Sums of squares for a spin-½ chain with XX, XZ, ZX and X terms

Each site n ∈ ℤ has a spin ½, with Pauli matrices Xₙ, Yₙ, Zₙ, and

H = Σₙ [XₙXₙ₊₁ + 0.5 (XₙZₙ₊₁ + ZₙXₙ₊₁) + Xₙ].

Bound the ground-state energy per site, e, by writing H as a constant plus squares.

Bounds are rounded outwards (lower ones down, upper ones up), but values after ≈ are rounded to the nearest. Gaps come from the printed numbers.

Term by term, e ≥ −3. Anticommuting terms do better, with a term shared among its translates where that helps: (0.5X₁Z₂ + X₂)² = 1.25 and (X₁X₂ + 0.25Z₁X₂ + 0.25Z₂X₃)² = 1.125, so e ≥ −√1.25 − √1.125 ≥ −2.179.

A square A†A has a nonnegative mean, and a Pauli string's lies in [−1, 1]. Write ≃ for equality once summed over translates.
A = 5X₁ + 3X₂ + 4Z₂ has A†A = 50 + 30X₁X₂ + 40X₁Z₂.
B = 9X₁ + 7Z₁ + 12X₂ + 8X₁X₂ has B†B = 338 + 192X₁ + 144X₂ + 216X₁X₂ + 168Z₁X₂ ≃ 338 + 336X₁ + 216X₁X₂ + 168Z₁X₂.
The summand of H is then ≃ (1/84) A†A + (1/336) B†B − 269/168 + (1/42) X₁Z₂, so e ≥ −269/168 − 1/42 = −13/8 ≈ −1.6250.

A better choice:
C = 10 + 2X₂ + 3X₃ + 4X₁Z₂ + 7X₂X₃ + 4X₂Z₃ − 2X₂Z₃X₄ has C†C = 198 + 82X₂ + 88X₃ + 16Z₃ − 16X₄ + 80X₁Z₂ + 152X₂X₃ + 80X₂Z₃ − 8Z₃X₄ + 24X₁Z₂X₃ − 40X₂Z₃X₄ ≃ 198 + 154X₁ + 16Z₁ + 152X₁X₂ + 160X₁Z₂ − 8Z₁X₂ − 16X₁Z₂X₃.
D = 2 + 10X₁ + 7X₂ + 3X₁X₂ − 2X₁Z₂ − 4iY₁X₂ + 4X₁Z₂X₃ has D†D = 198 + 82X₁ + 24Z₁ + 88X₂ − 40Z₂ − 16X₃ + 152X₁X₂ − 8X₁Z₂ + 80Z₁X₂ + 80Z₂X₃ + 16X₁Z₂X₃ ≃ 198 + 154X₁ − 16Z₁ + 152X₁X₂ − 8X₁Z₂ + 160Z₁X₂ + 16X₁Z₂X₃.
The summand of H is then ≃ (1/308) C†C + (1/308) D†D − 9/7 + (1/77) X₁X₂ + (1/154) X₁Z₂ + (1/154) Z₁X₂, so e ≥ −9/7 − 1/77 − 1/154 − 1/154 = −101/77 ≈ −1.3117.

A better choice:
E = 11 + 7X₁ + Z₁ + 7X₂ + 9X₁X₂ + 4Z₁X₂ + 4Z₂X₃ + X₁Z₂X₃ has E†E = 334 + 288X₁ + 78Z₁ + 288X₂ + 296X₁X₂ + 102Z₁X₂ + 102Z₂X₃ + 78X₁Z₂X₃ + 8Y₁Y₂X₃ + 8Z₁Z₂X₃ ≃ 334 + 576X₁ + 78Z₁ + 296X₁X₂ + 204Z₁X₂ + 78X₁Z₂X₃ + 8Y₁Y₂X₃ + 8Z₁Z₂X₃.
F = 4 + 3X₁X₂ + iY₁X₂ + 2Z₁X₂ + iY₂X₃ + 2Z₂X₃ has F†F = 35 + 4X₁ − 6Z₁ + 4X₂ + 24X₁X₂ + 16Z₁X₂ + 16Z₂X₃ − 6X₁Z₂X₃ − 4Y₁Y₂X₃ − 4Z₁Z₂X₃ ≃ 35 + 8X₁ − 6Z₁ + 24X₁X₂ + 32Z₁X₂ − 6X₁Z₂X₃ − 4Y₁Y₂X₃ − 4Z₁Z₂X₃.
G = 5 − Z₂ + 2X₁Z₂ + 3X₂X₃ + 2X₂Z₃ − X₂Z₃X₄ has G†G = 44 − 4X₁ − 10Z₂ − 4X₄ + 20X₁Z₂ + 30X₂X₃ + 20X₂Z₃ − 10X₂Z₃X₄ ≃ 44 − 8X₁ − 10Z₁ + 30X₁X₂ + 40X₁Z₂ − 10X₁Z₂X₃.
The summand of H is then ≃ 0.00185 E†E + 0.0037 F†F + 0.0121 G†G − 1.2798 + 0.0016 X₁ − 0.0011 Z₁ + 0.0006 X₁X₂ + 0.016 X₁Z₂ + 0.0042 Z₁X₂ − 0.0011 X₁Z₂X₃, so e ≥ −1.3044, after subtracting the sizes of the leftover strings.

Matrix-product states of bond dimension χ give e ≤ −1.2641 (χ = 2) and −1.26419 (χ = 4 to 32). From its unrounded means, the best has ⟨E†E⟩ = 3.1, ⟨F†F⟩ = 0.49 and ⟨G†G⟩ = 1.499. With their weights these contribute 0.0057 + 0.0018 + 0.0181 = 0.0256 to its excess of about 0.0402 over −1.3044, and the leftover strings the rest. The best product state found has −1.25000, which puts the correlation energy at about 0.01419. Gaps to −1.26419 below are fractions of that.

A semidefinite program finds the best squares built from all strings, of limited length, in a window of sites, with leftover terms of H bounded by their size:

most factors | most sites spanned | window | strings | e ≥ | gap | time
1 | 1 | 4 | 13 | −1.530 | 19× | 0.02 s
1 | 1 | 12 | 37 | −1.529 | 19× | 0.04 s
2 | 2 | 4 | 40 | −1.285 | 147% | 0.03 s
2 | 2 | 10 | 112 | −1.2709 | 47% | 0.5 s
2 | 3 | 6 | 100 | −1.2698 | 40% | 0.3 s
3 | 3 | 4 | 112 | −1.285 | 147% | 0.2 s
3 | 3 | 6 | 208 | −1.2693 | 36% | 3 s
2 | 3 | 10 | 184 | −1.2674 | 23% | 4 s

So −1.2674 ≤ e ≤ −1.26419. The lower bound comes from the row (2, 3, 10), by a separate certificate that is not printed. The row (2, 3, 6) falls from −1.2698 to −1.2705 when the squares may not use XₙXₙ₊₁ anywhere, −1.2704 without XₙXₙ₊₂, −1.2703 without XₙYₙ₊₁, −1.2703 without YₙXₙ₊₁, −1.2702 without ZₙXₙ₊₁, −1.2702 without XₙZₙ₊₁, −1.2702 without Xₙ and −1.26991 without the identity. Other strings, which it uses no more than these, were not tested.

uncertified mean | best row's optimum | trial state
XₙXₙ₊₁ | −0.692 | −0.706
XₙZₙ₊₁ | −0.453 | −0.442
ZₙXₙ₊₁ | −0.453 | −0.442
Xₙ | −0.122 | −0.116
Zₙ | 0.238 | 0.228
XₙZₙ₊₁Xₙ₊₂ | 0.240 | 0.228
YₙYₙ₊₁Xₙ₊₂ | −0.054 | −0.031
ZₙZₙ₊₁Xₙ₊₂ | −0.054 | −0.031